Three-photon Rabi model with a Kerr term: fifth level of a sector

A doublet (σz = ±1, σ₊ = σ₋† = |↑⟩⟨↓|) couples to an untruncated oscillator a. In units of a's quantum,
H = a†a + 0.1σz + 0.02a†²a² + 0.02(a³ + a†³)(σ₊ + σ₋).
Enclose the fifth-lowest eigenvalue E among the states that H connects to |0,↓⟩ (no quanta).

Bounds are rounded outwards (lower ones down, upper ones up). Gaps and percentage errors come from the printed numbers.

a³σ₊ annihilates |0,↓⟩, and a†³σ₊ and a†³σ₋ alternately generate |0,↓⟩, |3,↑⟩, |6,↓⟩, |9,↑⟩, |12,↓⟩, …. In this chain d(n) = ⟨n|H|n⟩ and β(n) = ⟨n−1|H|n⟩², counting sites from 0.
|6j,↓⟩: d(2j) = 6j − 0.1 + 0.02(6j)(6j−1) = 0.72j² + 5.88j − 0.1, β(2j) = 0.0004(6j)(6j−1)(6j−2).
|6j+3,↑⟩: d(2j+1) = (6j+3) + 0.1 + 0.02(6j+3)(6j+2) = 0.72j² + 6.6j + 3.22, β(2j+1) = 0.0004(6j+3)(6j+2)(6j+1).
Thus d = −0.1, 3.22, 6.5, 10.54, 14.54, 19.3, 24.02, 29.5, … and β = 0, 0.0024, 0.048, 0.2016, 0.528, 1.092, 1.9584, 3.192, ….

For any weight q > 0, a link can lower the energy by at most qψ(n)² + (β/q)ψ(n−1)², by a completed square. So H ≥ diag R, with R(n) = d(n) − q(n) − β(n+1)/q(n+1) and q(0) = 0. For the tail, q(2j) = 0.02(6j)(6j−1) and q(2j+1) = 0.02(6j+3)(6j+2) give
R(2j) = 0.72j² + 5.88j − 0.1 − 0.02(6j)(6j−1) − 0.02(6j+1) = 5.88j − 0.12,
R(2j+1) = 0.72j² + 6.6j + 3.22 − 0.02(6j+3)(6j+2) − 0.02(6j+4) = 5.88j + 3.02.
Beyond site 7, R(n) ≥ R(8) = 23.4 ≥ x = 14.441, so there the pivots of H − x, eliminated inwards by p(n) = d(n) − x − β(n+1)/p(n+1), are at least q(n). From q(8) = 11.04, rounding down:
p(7): 15.059 − 4.8576/11.04 → 14.619
p(6): 9.579 − 3.192/14.619 → 9.36
p(5): 4.859 − 1.9584/9.36 → 4.649
p(4): 0.099 − 1.092/4.649 → −0.136
p(3): −3.901 + 0.528/0.136 → −0.019
p(2): −7.941 + 0.2016/0.019 → 2.669
p(1): −11.221 − 0.048/2.669 → −11.239
p(0): −14.541 + 0.0024/11.239 → −14.541
With four negative pivots, Sylvester's law of inertia allows at most four levels below x, so E ≥ 14.441.

Cutting the chain after site 7 can only raise each level (Ritz). At x = 14.443, rounding up:
p(7): 15.057 → 15.057
p(6): 9.577 − 3.192/15.057 → 9.366
p(5): 4.857 − 1.9584/9.366 → 4.648
p(4): 0.097 − 1.092/4.648 → −0.137
p(3): −3.903 + 0.528/0.137 → −0.048
p(2): −7.943 + 0.2016/0.048 → −3.743
p(1): −11.223 + 0.048/3.743 → −11.21
p(0): −14.543 + 0.0024/11.21 → −14.542
Five are negative, so E < 14.443.

Likewise, with more digits and enough sites to converge, for levels 1 to 6:
level | uncoupled | lower | upper
1 | −0.1 | −0.1008 | −0.1007
2 | 3.22 | 3.2060 | 3.2061
3 | 6.5 | 6.4645 | 6.4646
4 | 10.54 | 10.4575 | 10.4576
5 | 14.54 | 14.4413 | 14.4414
6 | 19.3 | 19.1150 | 19.1151
Levels 2 and 3 stay at least 3.25 apart.

Levels 4 to 6 have the mean spacing D ≈ 4.33. Each row is a separate certificate, whose pivots keep more digits than the worked ones.
last site kept | lower (pivots) | upper (chain cut there) | gap/D | time
4 | 14.41 | 14.67 | 0.060 | 7 ms
5 | 14.436 | 14.451 | 0.0035 | 7 ms
6 | 14.44118 | 14.44158 | 9.2e-5 | 7 ms
7 | 14.4413563 | 14.4413631 | 1.6e-6 | 6 ms
8 | 14.441359414 | 14.441359504 | 2.1e-8 | 6 ms

The uncertified eigenvector's largest weights are 92.0% on |12,↓⟩, 4.6% on |15,↑⟩ and 3.2% on |9,↑⟩, with ⟨a†a⟩ ≈ 12.0 and ⟨σz⟩ ≈ −0.842. Second-order perturbation theory about site 4 gives 14.54 + 0.528/4 − 1.092/4.76 ≈ 14.44259, which is too high by 0.028% of D.